Cutting a 12-site piece of the triangular lattice into fragments: lower bounds in the Hubbard model

The sites, with one orbital each, lie on a triangular grid:

   1
 2   3   4       5
   6   7   8   9  10
    11  12

The 20 nearest-neighbour bonds are 1–2–3–4, 6–7–8–9–10, 11–12, 1–3, 2–6, 3–6, 3–7, 4–7, 4–8, 5–9, 5–10, 6–11, 7–11, 7–12 and 8–12. The Hamiltonian is H = −t Σ hᵢⱼ + U Σ nᵢ↑nᵢ↓, where hᵢⱼ = Σσ (c†ᵢσ cⱼσ + h.c.) hops along a bond. Here t = 1 and U = 12, so energies are in units of t.

We bound E₀, the lowest energy of this finite lattice model with 10 electrons, using interacting pieces of at most four sites.

Bounds are rounded outwards (lower ones down, upper ones up, after a tiny safety margin that can shift even round values), unless marked “about”. Gaps and percentages come from the printed numbers.

From above, the best determinant found, which breaks spin symmetry with |n↑ − n↓| up to 0.96, gives −6.185 and a Lanczos vector of spin 0 over 627,264 determinants gives E₀ ≤ −8.692, with a hopping energy of −11.4. For a lower bound, put xᵢ = nᵢ − 1 and qᵢ = xᵢ²/2. Since Σxᵢ = −2, the on-site terms equal 12Σqᵢ − 12, and any multiple μ(Σxᵢ + 2) can be subtracted. If H is cut into pieces, E₀ is at least the sum of their lowest eigenvalues, each taken over all electron numbers N and spins S (Anderson's bound).

Start with the bonds. Each term is shared equally among those of the 20 pieces that contain it. Here μ = −5.4, which leaves a constant of −1.2. Like pieces share a row.

piece | how many | N, S | energy ≥
−h₁₂ + 6q₁ + 4q₂ + 2.7x₁ + 1.8x₂ | 3 | 1, 1/2 | −0.752
−h₁₃ + 6q₁ + 2.4q₃ + 2.7x₁ + 1.08x₃ | 1 | 2, 0 | −0.878
−h₂₃ + 4q₂ + 2.4q₃ + 1.8x₂ + 1.08x₃ | 2 | 2, 0 | −0.985
−h₂₆ + 4q₂ + 3q₆ + 1.8x₂ + 1.35x₆ | 5 | 2, 0 | −0.916
−h₃₆ + 2.4q₃ + 3q₆ + 1.08x₃ + 1.35x₆ | 1 | 2, 0 | −1.068
−h₃₇ + 2.4q₃ + 2q₇ + 1.08x₃ + 0.9x₇ | 1 | 2, 0 | −1.186
−h₄₇ + 4q₄ + 2q₇ + 1.8x₄ + 0.9x₇ | 3 | 2, 0 | −1.042
−h₅,₁₀ + 6(q₅ + q₁₀) + 2.7(x₅ + x₁₀) | 1 | 1, 1/2 | −0.701
−h₆₇ + 3q₆ + 2q₇ + 1.35x₆ + 0.9x₇ | 2 | 2, 0 | −1.122
−h₁₁,₁₂ + 4(q₁₁ + q₁₂) + 1.8(x₁₁ + x₁₂) | 1 | 2, 0 | −0.829

So E₀ ≥ −1.2 − 3×0.752 − 0.878 − 2×0.985 − 5×0.916 − 1.068 − 1.186 − 3×1.042 − 0.701 − 2×1.122 − 0.829 = −20.038. The pieces' ground states disagree: ⟨q₂⟩ is 0.087 in {2, 6} but 0.262 in {1, 2} (the symmetry-averaged trial state has 0.074). Moving a little of a term to the piece where it contributes the higher energy raises the sum.

The next table tunes the shares, then adds a free-electron piece that spans the whole graph (its minimum is −Σ|one-electron levels|), and then lets overlapping pieces trade terms Sᵢ·Sⱼ, xᵢxⱼ and longer hops that cancel in the sum. Each entry has its own tuned μ. A linking piece is a bond that those rings miss, with its neighbours if that makes at most six.

pieces | how many | sites in each | equal | tuned | free piece | trades | gap/hopping energy | seconds
bonds | 20 | 2 | −20.02 | −19.65 | −15.18 | −15.18 | 57% | 1.4
connected triples | 37 | 3 | −16.20 | −13.62 | −12.94 | −12.24 | 31% | 11
triangles with linking pieces | 10 | 2–3 | −14.65 | −14.06 | −13.35 | −13.34 | 41% | 1.2
connected sets of four | 67 | 4 | −15.14 | −10.78 | −10.78 | −10.52 | 16% | 200
fused triangles (joined in pairs where they share a bond) with linking pieces | 10 | 2–4 | −12.13 | −11.11 | −11.11 | −11.00 | 20% | 1.8

For the connected sets of four, the three steps remove 68%, 0% and 4% of the equal shares' gap. Without the free piece, the tuned bonds do worse than simply dropping U, which gives about −18.68.

Here is a whole certificate on the fused triangles with linking pieces, with the shares from the column “tuned” rounded. Here μ = −3.85, which leaves a constant of −4.3. A piece's slack is its mean in the trial state less its bound.

piece | copies | N, S | energy ≥ | slack
−(h₁₂ + h₁₃) − 0.55h₂₃ − 0.5h₂₆ − 0.45h₃₆ + 12q₁ + 8.25q₂ + 4.8q₃ + 1.75q₆ + 3.85x₁ + 2.4x₂ + 1.3x₃ + 0.55x₆ | 1 | 4, 0 | −0.947 | 0.255
−0.45h₂₃ − 0.5h₂₆ − 0.1h₃₆ − 0.35h₃₇ − 0.4h₆₇ + 3.75q₂ + 2.3q₃ + 3.3q₆ + 1.5q₇ + 1.45x₂ + 0.65(x₃ + x₇) + 0.9x₆ | 1 | 3, 1/2 | −0.691 | 0.315
−0.3(h₃₄ + h₄₇) − 0.2(h₃₆ + h₆₇) + 1.2(q₃ + q₇) + 2.8q₄ + 1.25q₆ + 0.35x₃ + x₄ + 0.5x₆ + 0.45x₇ | 1 | 3, 1/2 | −0.411 | 0.149
−0.7h₃₄ − 0.45h₃₇ − 0.2h₄₇ − 0.6h₄₈ − 0.4h₇₈ + 2.9q₃ + 6.25q₄ + 1.8q₇ + 2q₈ + 1.2x₃ + 1.7x₄ + 0.4x₇ + 0.65x₈ | 1 | 4, 0 | −0.915 | 0.285
−0.25h₃₆ − 0.2h₃₇ − 0.1h₆₇ − 0.4(h₆,₁₁ + h₇,₁₁) + 0.8q₃ + 2.45q₆ + 1.45q₇ + 3.55q₁₁ + 0.35x₃ + 0.65x₆ + 0.45x₇ + 1.15x₁₁ | 1 | 4, 0 | −0.501 | 0.203
−0.5(h₄₇ + h₇,₁₂) − 0.4h₄₈ − 0.15h₇₈ − 0.45h₈,₁₂ + 2.95q₄ + 2.45q₇ + 2.6q₈ + 3.85q₁₂ + 1.15x₄ + 0.85x₇ + 0.4x₈ + 1.35x₁₂ | 1 | 4, 0 | −0.760 | 0.297
−(h₅₉ + h₅,₁₀ + h₉,₁₀) + 12(q₅ + q₁₀) + 6.4q₉ + 3.85(x₅ + x₁₀) + 1.4x₉ | 1 | 3, 1/2 | −0.635 | 0.087
−0.3h₆₇ − 0.6h₆,₁₁ − 0.15h₇,₁₁ − 0.25h₇,₁₂ − 0.5h₁₁,₁₂ + 3.25q₆ + 1.2q₇ + 5.25q₁₁ + 2.6q₁₂ + 1.25x₆ + 0.3x₇ + 1.55x₁₁ + 1.05x₁₂ | 1 | 3, 1/2 | −0.620 | 0.192
−0.45(h₇₈ + h₇,₁₁) − 0.25h₇,₁₂ − 0.55h₈,₁₂ − 0.5h₁₁,₁₂ + 2.4q₇ + 2.45q₈ + 3.2q₁₁ + 5.55q₁₂ + 0.75x₇ + 0.65x₈ + 1.15x₁₁ + 1.45x₁₂ | 1 | 3, 1/2 | −0.740 | 0.311
−h₈₉ + 4.95q₈ + 5.6q₉ + 2.15x₈ + 2.45x₉ | 1 | 2, 0 | −0.675 | 0.409

So E₀ ≥ −4.3 − 0.947 − 0.691 − 0.411 − 0.915 − 0.501 − 0.760 − 0.635 − 0.620 − 0.740 − 0.675 = −11.195. The slacks add up to 2.503, which is this certificate's gap, and 16% of that lies in the piece on {8, 9}. The best entry in the table of all the cuts gives −10.52 ≤ E₀ ≤ −8.692.